From density inequalities to an energy bound: Hg²⁺

The mercury ion Hg²⁺ has 78 electrons and a fixed nucleus, with H = Σᵢ(−½∇ᵢ² − 80/rᵢ) + W (continuum, nonrelativistic, atomic units), where W sums 1/rᵢⱼ over 3003 pairs. A state with density ρ has kinetic energy T ≥ K∫ρ^(5/3) with K = 2.235 (Lieb–Thirring, with Frank, Hundertmark, Jex and Nam's constant), and ⟨W⟩ ≥ D(ρ) − C∫ρ^(4/3) with C = 1.68 (Lieb–Oxford), where D is the Hartree energy. Use them to bound Hg²⁺'s lowest energy E.

Bounds are rounded outwards (lower ones down, upper ones up). Gaps and percentages come from the printed numbers.

The Hartree–Fock determinant [Xe] 4f¹⁴ 5d¹⁰ ¹S gives E ≤ −18408. It has T = 18408 against K∫ρ^(5/3) = 13668, and a repulsion 345 below its Hartree energy against the allowance C∫ρ^(4/3) = 755 (ρ spherically averaged). So Lieb–Thirring gives away 4740, or 26% of T, and Lieb–Oxford 410.

Without W, Lieb–Thirring gives E ≥ −1.471 × 80² × 78^(1/3) ≥ −40225, where the exact shells give −80²(2/2 + 8/8 + 18/18 + 32/32 + 18/50) ≥ −27904. To keep W, use D(ρ) ≥ ∫Vρ − D(σ), which drops D(ρ − σ) ≥ 0. Here σ is a sum of Gaussians of charges q and radii a, with the potential V = Σq erf(r/a)/r. Then E ≥ 78μ − D(σ) + ∫min[Kρ^(5/3) − Cρ^(4/3) − (80/r − V + μ)ρ], minimized over ρ at each point. With (q, a) = (2.1, 0.011), (11.6, 0.055), (30.2, 0.18), (32.9, 0.58) and μ = −2, E ≥ −28224. That is still 320 below the bare shells.

Instead, apply Lieb–Thirring only to a share ε of T, just to tame the concave term, and keep the rest exact. As f(ρ) = εKρ^(5/3) − Cρ^(4/3) ≥ −C²ρ/(4εK), that costs about εT + 78C²/(4εK) = 18408ε + 24.6/ε, which suggests ε ≈ 0.037. The full bound is best at ε = 0.036, which leaves 78 electrons in h = −0.482∇² − 80/r + V − C²/(0.144K), a shift of about 8.77. Then (q, a) = (1.3, 0.011), (5.3, 0.043), (16, 0.12), (33.5, 0.35), (21.1, 1) gives D(σ) ≤ 7381.52 (the unrounded sum of self-energies near 61.3, 261, 851, 1279, 178 and cross terms near 175, 195, 140, 30.9, 751, 568, 126, 1635, 378, 753) and, per electron, the lower bounds 1s² −2839.76, 2s² −478.99, 2p⁶ −460.06, 3s² −118.68, 3p⁶ −109.91, 3d¹⁰ −93.66, 4s² −32.03, 4p⁶ −28.31, 4d¹⁰ −21.54, 4f¹⁴ −12.55, 5s² −12.47, 5p⁶ −11.31, 5d¹⁰ −9.59, so E ≥ −12045.00 − 7381.52 ≥ −19427.

A better line under f is a tangent to its convex envelope g, taken at the local value of σ: f(ρ) ≥ g(σ) + g′(σ)(ρ − σ). For ε = 0.053, g = f above ρ = (C/(2εK))³ = 357, where the determinant has about 20 electrons. Now h = −0.4735∇² − 80/r + V + g′(σ), with (q, a) = (0.17, 0.0056), (1.2, 0.013), (5.3, 0.045), (15.9, 0.12), (34.1, 0.35), (20.4, 1). The tables give its terms at a few radii (adding V's parts as rounded), and then its filled levels beside the unscreened ones.

r | σ | V | g′(σ)
0.01 | 73200 | 17 + 87 + 131 + 149 + 110 + 23 = 517 | 252
0.03 | 8870 | 6 + 40 + 116 + 146 + 110 + 23 = 441 | 38.2
0.1 | 1040 | 2 + 12 + 53 + 121 + 107 + 23 = 318 | −2.43
0.3 | 75 | 0.6 + 4.0 + 17.7 + 53.0 + 88.0 + 22.3 = 185.6 | −5.96
1 | 1.39 | 0.2 + 1.2 + 5.3 + 15.9 + 34.1 + 17.2 = 73.9 | −5.96
3 | under 0.001 | 0.06 + 0.40 + 1.77 + 5.30 + 11.37 + 6.80 = 25.70 | −5.96

subshell | electrons | −80²/(1.894n²) | determinant's orbital energy | level ≥
1s | 2 | −3379 | −2779 | −2721.51
2s | 2 | −845 | −471 | −464.42
2p | 6 | −845 | −453 | −448.25
3s | 2 | −375 | −114 | −114.69
3p | 6 | −375 | −105 | −106.89
3d | 10 | −375 | −88.8 | −92.07
4s | 2 | −211 | −26.2 | −29.02
4p | 6 | −211 | −22.3 | −25.55
4d | 10 | −211 | −15.2 | −19.05
4f | 14 | −211 | −5.64 | −10.22
5s | 2 | −135 | −4.81 | −9.72
5p | 6 | −135 | −3.48 | −8.61
5d | 10 | −135 | −1.34 | −6.90

With D(σ) ≤ 7404.40 (the unrounded sum of self-energies near 2.06, 44.2, 249, 840, 1325, 166 and cross terms near 16.3, 22.4, 25.4, 18.7, 3.91, 153, 178, 132, 27.6, 742, 578, 122, 1654, 363, 741) and ∫[σg′(σ) − g(σ)] ≤ 281.43, E ≥ −11537.80 − 7404.40 − 281.43 ≥ −19224. Other shares, with σ refitted, give:

ε | constant shift: E ≥ | tangent: E ≥ | gain
0.01 | −20713 | −20710 | 3
0.03 | −19447 | −19349 | 98
0.1 | −20321 | −19363 | 958
0.2 | −22708 | −19869 | 2839

Evaluating each step in the determinant splits the gap (uncertified):

step | constant, ε = 0.036 | tangent, ε = 0.053
Lieb–Oxford | 410 | 410
Lieb–Thirring on εT | 171 | 251
replacing f by a line | 421 | 143
D(ρ − σ) | 2 | 2
the rest (orbital relaxation, mesh and rounding) | 15 | 10

The pointwise, constant and tangent bounds miss the determinant by 53%, 5.5% and 4.4% of its energy. In the last, Lieb–Oxford causes 50% of the gap. The bound −19224 closes 91% of the bare shells' gap. Onsager's smearing, which needs no share of T, gives the best bound, E ≥ −18742. The pointwise, constant and tangent bounds took 0.3, 0.8 and 5 seconds, but the constant one started from the σ of Onsager's bound, which took 4.